A four-state model of the valence population of H in triplet TiH⁺, bounded by hand

TiH⁺ has a bond of 1.70 Å, with z pointing from Ti to H. Take the Coulomb Hamiltonian Ĥ of 4 electrons (18 more are frozen) in 7 orbitals: 6σ² 1δ¹ 3π¹ of Hartree–Fock (ROHF) in def2-TZVP, and the 4 virtual combinations closest to the MINAO space. A is the valence population of H, the number of electrons in its atomic orbital. Atomic orbitals are the valence MINAO functions, projected on the active orbitals and Löwdin-orthogonalized.

Keep only the ROHF determinant Φ and the normalized parts 1δ → 8σ of ĤΦ, 6σ → 8σ of AΦ and 6σ² → 8σ² of ĤΦ. In that order, rounding defines a finite model. With rows separated by semicolons, the energy above Φ's, in 0.01 Eh, is
H = [0, 1, 0, 7; 1, 16, 0, 0; 0, 0, 37, −17; 7, 0, −17, 91],
and A = 1.3983 + 0.01B, with
B = [0, 0, 56, 0; 0, 22, 0, 0; 56, 0, −48, 56; 0, 0, 56, −95].
Enclose ⟨B⟩ in the lowest eigenvector ψ of H, whose eigenvalue is E₀. Bounds are rounded outwards.

The bounds on s² and 2sΔ, and the second proof's energy U, are rounded up before they are used. Widths and the percentage come from the printed numbers.

Without its first row and column, H has Gershgorin discs that start at 16, 37 − 17 = 20 and 91 − 17 = 74. By interlacing, its second eigenvalue is at least β = 16. The discs of B give −160 ≤ B ≤ 64. A trial vector with mean energy U and variance σ² is within an angle of ψ whose sine s obeys s² ≤ σ²/(σ² + (β − U)²). If B has mean b and variance Δ² in it, splitting ψ along and across it gives b − 2sΔ − s²(b + 160) ≤ ⟨B⟩ ≤ b + 2sΔ + s²(64 − b).

Φ itself has U = b = 0, σ² = 1² + 7² = 50 and Δ² = 56² = 3136. So s² ≤ 50/(50 + 16²) ≈ 0.164, 2sΔ ≤ 45.4, and ⟨B⟩ lies in [−72, 56].

First-order perturbation theory gives (1, −1/16, 0/37, −7/91), and 20 times that rounds to v = (20, −1, 0, −2). Then v·v = 405, Hv = (−15, 4, 34, −42) and Bv = (0, −22, 1008, 190), so U = −220/405 ≈ −0.54321, σ² = 3161/405 − U² ≈ 7.5099, b = −358/405 ≈ −0.884 and Δ² = 1052648/405 − b² ≈ 2598. So s² ≤ 7.5099/(7.5099 + 16.543²) ≈ 0.0268, 2sΔ ≤ 16.7, and ⟨B⟩ lies in [−22, 18].

Correcting each entry but the first by its residual over H_ii − U gives (20, −1 − 3.5/16.5, −34/37.5, −2 + 43.1/91.5), and 5 times that rounds to v = (100, −6, −5, −8). Then v·v = 10125, Hv = (−62, 4, −49, 57) and Bv = (−280, −132, 5392, 480), so U = −6435/10125 ≈ −0.635556, σ² = 9510/10125 − U² ≈ 0.53533, b = −58008/10125 ≈ −5.729 and Δ² = 29399888/10125 − b² ≈ 2871. So s² ≤ 0.53533/(0.53533 + 16.636²) ≈ 0.00194, 2sΔ ≤ 4.72, and ⟨B⟩ lies in [−10.8, −0.8].

A second proof needs no gap. If H + λB − L is positive, its mean in ψ gives λ⟨B⟩ ≥ L − E₀ ≥ L − U, with U = −0.6355 from the last v. Each L is just under the lowest eigenvalue of H + λB, found numerically, at the best of 12 round λ of each sign. For λ = 0.01 and L = −0.6968 that matrix is [0.6968, 1, 0.56, 7; 1, 16.9168, 0, 0; 0.56, 0, 37.2168, −16.44; 7, 0, −16.44, 90.7468]. Eliminating from the last row up, exactly but shown rounded, leaves [0.15684, 1, 1.82814; 1, 16.9168, 0; 1.82814, 0, 34.23847], then [0.05922, 1; 1, 16.9168], and finally 0.05922 − 1²/16.9168 ≈ 0.0001. All pivots are positive, so ⟨B⟩ ≥ (−0.6968 + 0.6355)/0.01 = −6.13.

For λ = −0.01 and L = −0.6075 that matrix is [0.6075, 1, −0.56, 7; 1, 16.3875, 0, 0; −0.56, 0, 38.0875, −17.56; 7, 0, −17.56, 92.5575]. Eliminating from the last row up, exactly but shown rounded, leaves [0.0781, 1, 0.76804; 1, 16.3875, 0; 0.76804, 0, 34.75602], then [0.06113, 1; 1, 16.3875], and finally 0.06113 − 1²/16.3875 ≈ 0.0001. All pivots are positive, so ⟨B⟩ ≤ (−0.6075 + 0.6355)/(−0.01) = −2.8.

The second proof's interval is 3.0 times narrower than the first proof's best. Together they put ⟨B⟩ in [−6.13, −2.8], and this model's ⟨A⟩ in [1.337, 1.3703]. Diagonalization (uncertified) gives E₀ = −0.6436, a second eigenvalue of 16.1 against β = 16, and ⟨B⟩ = −4.461, of whose size the width is 75%. With all ³B₂ states of these orbitals, ⟨A⟩ would be 1.334; the bounds cover neither the truncation nor the rounding.